A one-dimensional complex ABC with contact forces

The real line holds one particle A of mass 2 and charge −1, one particle B of mass 1 and charge 1 and one particle C of mass 2 and charge 1. H = Σpᵢ²/2mᵢ + Σgᵢⱼδ(xᵢ − xⱼ) over three pairs (ħ = 1), with the charges' products g(AB) = −1, g(AC) = −1 and g(BC) = 1. Is ABC stable, and where is the bottom E of its spectrum?

Decimal bounds, including those on the margin of stability, are rounded outwards (lower ones down, upper ones up). Percentages come from the printed bounds.

A pair of reduced mass μ has the cusp exp(−κ|x|), with κ = −μg: κ(AB) = 1 × 2/3 = 2/3, κ(AC) = 1 × 1 = 1 and κ(BC) = −1 × 2/3 = −2/3. So AB is bound at −½ × 2/3 × 1 = −1/3 and AC is bound at −½ × 1 × 1 = −1/2.

Hall–Post: the internal kinetic energy is the sum of the pairs' relative ones with weights (mᵢ + mⱼ)/5, and each weight divides that pair's energy. Dropping the BC repulsion leaves E ≥ −(1/3)/(3/5) − (1/2)/(4/5) = −85/72 ≥ −1.1806.

Barta: E is at least the least Hψ/ψ of any positive ψ. The product ψ of the three cusps cancels every δ, and decays in each gap at the rate a = Σκ of the pairs spanning it. With vᵢ = −∂ᵢ ln ψ/mᵢ, the three orderings up to reflection have
ordering | a | v | Hψ/ψ = −Σ½mv²
ABC | 5/3, 1/3 | −5/6, 4/3, 1/6 | −25/36 − 8/9 − 1/36 = −29/18
ACB | 5/3, 0 | −5/6, 5/6, 0 | −25/36 − 25/36 = −25/18
BAC | 0, 1/3 | 0, −1/6, 1/6 | −1/36 − 1/36 = −1/18
The least value, in ABC, proves E ≥ −29/18 ≥ −1.6112. The rate between B and AC is 0, so ψ is not normalizable and is no trial state.

The v need not be a gradient. Squaring ∂ᵢ + mᵢvᵢ proves E ≥ −max Σ½mv² whenever the separation speeds of two neighbours, before and after their exchange, add up to at least −2g: 2 for AB, 2 for AC and −2 for BC. The optimum rounds to this, with v reversed and negated in mirror images.
ordering | v | Σ½mv²
ABC | −0.48, 0.97, 0 | 0.70085
ACB | −0.59, 0.59, 0 | 0.6962
BAC | −0.77, −0.22, 0.6 | 0.70485
In ACB, for instance, AC has 1.18 + 0.82 = 2 with CAB and CB has −0.59 − 0.97 = −1.56 with ABC. Hence E ≥ −0.70485.

For an upper bound, let the rate in a gap depend freely on the two groups that it separates: a = 1.4 for A–BC, 0.3 for B–AC and 0.8 for C–AB.
ordering | probability | v | Σ½mv² | contacts Σga
ABC | 0.1200 | −0.7, 0.6, 0.4 | 0.8300 | −1.4 + 0.8 = −0.6
ACB | 0.3200 | −0.7, 0.55, 0.3 | 0.8375 | −1.4 + 0.3 = −1.1
BAC | 0.5600 | −0.3, −0.25, 0.4 | 0.2675 | −0.3 − 0.8 = −1.1
The unrounded entries give E ≤ −0.5226, and sums of 3, 8 and 24 such functions give −0.5438, −0.5624 and −0.5649 (0.69 s).

Against E ≤ −0.5649, relative gaps are 109% for Hall–Post, 185% for Barta and 24% for the unrounded v, whose bound is −0.7006 (9 ms). Dropping the BC repulsion lowers that to −0.870. Uncertified, the optimum's multipliers (and the trial state) give probability 0.356 (0.501) to BAC, 0.361 (0.351) to ACB and 0.283 (0.148) to ABC, while ⟨δ⟩ is 0.55 (0.39) for AB, 0.85 (0.89) for AC and under 0.01 (0.15) for BC.

Thresholds are −1/2 for B + AC, −1/3 for C + AB and 0 for A + BC. So ABC is stable, by at least 0.0649 and at most 0.2006, against B + AC.